Casimir inequalities for the spin-(1, ½, ½) Heisenberg period-three chain

Each cell n ∈ ℤ has spins aₙ, bₙ and cₙ of lengths 1, ½ and ½ (ħ = 1), and

H = Σₙ [aₙ·bₙ − 2 bₙ·cₙ + 2 cₙ·aₙ₊₁].

Bound the ground-state energy per cell, e, in exact rationals by adding angular momenta.

Bounds and percentage ranges are rounded outwards (lower ends down, upper ends up). The gap and percentages come from the printed bounds.

Averaged over n, let x = ⟨aₙ·bₙ⟩, y = ⟨bₙ·cₙ⟩ and z = ⟨cₙ·aₙ₊₁⟩, so that e = x − 2y + 2z. A block here is two groups of spins, with one coupling inside each and one between them. The pairs in a group of total length A add up to [A(A + 1) − Σs(s + 1)]/2, and groups of lengths A ≥ B have a scalar product in [−B(A + 1), AB]. A block's lowest level is a linear inequality on the means, and a linear program combines these.

Single bonds give x ≥ −1, y ≤ 1/4 and z ≥ −1, so e ≥ −1 − 1/2 − 2 = −7/2 = −3.5. Such blocks of three, four, five or six gain nothing in x, y and z alone.

All two-group blocks of up to six among seven consecutive spins (ordered a₁, b₁, c₁, a₂, …), with 18 unknowns, stay at −7/2.

From above, take products of blocks in which two groups at full length are coupled to their least total spin. The projection theorem gives the moments, and a bond between blocks has their product. Periods of 1, 2 and 3 cells were searched.
- Single spins, repeated every cell: point a₁ up and b₁, c₁ down. Then x = −1/2, y = 1/4 and z = −1/2, so e ≤ −2.
- Pairs, repeated every cell: couple a₂ with c₁ to total spin ½, pointing up, so that ⟨c₁·a₂⟩ = −1, ⟨aᶻ₂⟩ = 2/3 and ⟨cᶻ₁⟩ = −1/6; point b₁ down. Then x = −1/3, y = 1/12 and z = −1, so e ≤ −5/2 = −2.5.
- Up to five spins, repeated every cell: couple c₁ + b₂ (spin 1) with a₂ to a singlet, so that, for example, ⟨c₁·a₂⟩ = −1. Then x = −1, y = 0 and z = −1, so e ≤ −3.

Numerically, weighted clusters of 11 spins certify e ≥ −3.1586 (0.4 s for the best cluster tried), and a matrix-product state of bond dimension 32 certifies e ≤ −3.1571 (0.7 s). The gap between the rational bounds −7/2 and −3 is 0.500, about 16% of |e| ≈ 3.1571. By the numerical bounds, the rational lower bound's own error is 68 to 69% of that gap.

The matrix-product state has x = −0.950, y = 0.137 and z = −0.967 (uncertified). Its excess over −7/2 is the sum of each inequality's slack times its multiplier:

inequality | slack | multiplier | product
x ≥ −1 | 0.050 | 1 | 0.050
y ≤ 1/4 | 0.113 | 2 | 0.226
z ≥ −1 | 0.033 | 2 | 0.066

These products, from the rounded means, add up to 0.342.